Temple's inequality for a hindered plane rotor

(a) A plane rotor has H = −d²/dθ² + V with V = (1/4) cos θ + (1/4) cos 2θ, on 2π-periodic functions and in units of its rotational constant. E₀ is its lowest energy. Enclose E₀ from the mean and variance of H in simple states, with a proved bound on the next level.
(b) As in (a), with V = (1/4) cos θ + (1/2) cos 2θ.

Bounds are rounded outwards (lower ones down, upper ones up), ρ is rounded down, and energy variances are rounded up. Gaps and percentages come from the rounded numbers as printed.

(a) The ground state has no node, so work among states even in θ. With c = cos θ ∈ [−1, 1], V = c²/2 + c/4 − 1/4.

Let E₁ be the next level in this sector. Without V, level n is n². Since
  V + 9/32 = c²/2 + c/4 + 1/32 = (1/2)(c + 1/4)² ≥ 0
min–max gives E₁ ≥ 1 − 9/32 = 23/32.

If E₁ ≥ ρ, then (H − E₀)(H − ρ) ≥ 0, so a state of mean energy η < ρ and variance σ² gives Temple's bounds η − σ²/(ρ − η) ≤ E₀ ≤ η. Take ρ = 7/10.

For ψ = 1 − c/6, Hψ = −c³/12 + 11c²/24 + c/8 − 1/4. Averaging over the normalized measure, ⟨cⁿ⁺²⟩/⟨cⁿ⟩ = (n + 1)/(n + 2) and odd moments vanish, so ⟨c²⟩ = 1/2, ⟨c⁴⟩ = 3/8 and ⟨c⁶⟩ = 5/16. Then
  ‖ψ‖² = ⟨c²/36 − c/3 + 1⟩ = 1/72 + 1 = 73/72
  (ψ, Hψ) = ⟨c⁴/72 − 23c³/144 + 7c²/16 + c/6 − 1/4⟩ = 1/192 + 7/32 − 1/4 = −5/192
  ‖Hψ‖² = ⟨c⁶/144 − 11c⁵/144 + 109c⁴/576 + 5c³/32 − 41c²/192 − c/16 + 1/16⟩ = 5/2304 + 109/1536 − 41/384 + 1/16 = 133/4608
so η = (−5/192)/(73/72) = −15/584 and σ² = (133/4608)/(73/72) − (15/584)² < 0.0279. Thus E₀ ≥ −15/584 − 0.0279/(7/10 + 15/584) > −0.06414.

For ψ = 1 − c/5 − c²/10, Hψ = −c⁴/20 − c³/8 + 3c²/40 + c/10 − 1/20. With ⟨c⁸⟩ = 35/128 as well,
  ‖ψ‖² = ⟨c⁴/100 + c³/25 − 4c²/25 − 2c/5 + 1⟩ = 3/800 − 2/25 + 1 = 739/800
  (ψ, Hψ) = ⟨c⁶/200 + 9c⁵/400 − 13c⁴/400 − 3c³/20 + 3c²/50 + 11c/100 − 1/20⟩ = 1/640 − 39/3200 + 3/100 − 1/20 = −49/1600
  ‖Hψ‖² = ⟨c⁸/400 + c⁷/80 + 13c⁶/1600 − 23c⁵/800 − 23c⁴/1600 + 11c³/400 + c²/400 − c/100 + 1/400⟩ = 7/10240 + 13/5120 − 69/12800 + 1/800 + 1/400 = 81/51200
so η = (−49/1600)/(739/800) = −49/1478 and σ² = (81/51200)/(739/800) − (49/1478)² < 0.000614. Thus E₀ ≥ −49/1478 − 0.000614/(7/10 + 49/1478) > −0.03400.

So −0.03400 ≤ E₀ ≤ −0.03315, a gap of 0.34% of the zero-point energy (0.248). Numerically (uncertified) E₀ ≈ −0.033230. On the same scale the lower bounds −0.06414 and −0.03400 miss it by 12% and 0.31%, and the upper bounds −0.02568 and −0.03315 by 3.0% and 0.032%. By Eckart's inequality the last state has a squared overlap of at least (ρ − η)/(ρ − E₀) ≥ (2709/3695)/(7/10 + 0.034) ≥ 0.9988 with the true one.

(b) With c = cos θ ∈ [−1, 1], V = c² + c/4 − 1/2.

Without V, level n is n². Since
  V + 33/64 = c² + c/4 + 1/64 = (c + 1/8)² ≥ 0
min–max gives E₁ ≥ 1 − 33/64 = 31/64.

Take ρ = 12/25.

For ψ = 1, (H + 1/2)ψ = c² + c/4. Averaging over the normalized measure, ⟨cⁿ⁺²⟩/⟨cⁿ⟩ = (n + 1)/(n + 2) and odd moments vanish, so ⟨c²⟩ = 1/2 and ⟨c⁴⟩ = 3/8. Then
  (ψ, (H + 1/2)ψ) = ⟨c² + c/4⟩ = 1/2
  ‖(H + 1/2)ψ‖² = ⟨c⁴ + c³/2 + c²/16⟩ = 3/8 + 1/32 = 13/32
so η = −1/2 + 1/2 = 0 and σ² = 13/32 − (1/2)² = 5/32. Thus E₀ ≥ −(5/32)/(12/25) = −125/384 > −0.3256.

For ψ = 1 − 3c/20 − c²/5, Hψ = −c⁴/5 − c³/5 + 21c²/80 + 7c/40 − 1/10. With ⟨c⁶⟩ = 5/16 and ⟨c⁸⟩ = 35/128 as well,
  ‖ψ‖² = ⟨c⁴/25 + 3c³/50 − 151c²/400 − 3c/10 + 1⟩ = 3/200 − 151/800 + 1 = 661/800
  (ψ, Hψ) = ⟨c⁶/25 + 7c⁵/100 − 89c⁴/400 − 439c³/1600 + 41c²/160 + 19c/100 − 1/10⟩ = 1/80 − 267/3200 + 41/320 − 1/10 = −137/3200
  ‖Hψ‖² = ⟨c⁸/25 + 2c⁷/25 − 13c⁶/200 − 7c⁵/40 + 249c⁴/6400 + 211c³/1600 − 7c²/320 − 7c/200 + 1/100⟩ = 7/640 − 13/640 + 747/51200 − 7/640 + 1/100 = 219/51200
so η = (−137/3200)/(661/800) = −137/2644 and σ² = (219/51200)/(661/800) − (137/2644)² < 0.0025. Thus E₀ ≥ −137/2644 − 0.0025/(12/25 + 137/2644) > −0.0566.

So −0.0566 ≤ E₀ ≤ −0.0518, a gap of 1.0% of the zero-point energy (0.463). Numerically (uncertified) E₀ ≈ −0.05226. On the same scale the lower bounds −0.3256 and −0.0566 miss it by 59% and 0.94%, and the upper bounds 0.0000 and −0.0518 by 11% and 0.099%. By Eckart's inequality the last state has a squared overlap of at least (ρ − η)/(ρ − E₀) ≥ (35153/66100)/(12/25 + 0.0566) ≥ 0.991 with the true one.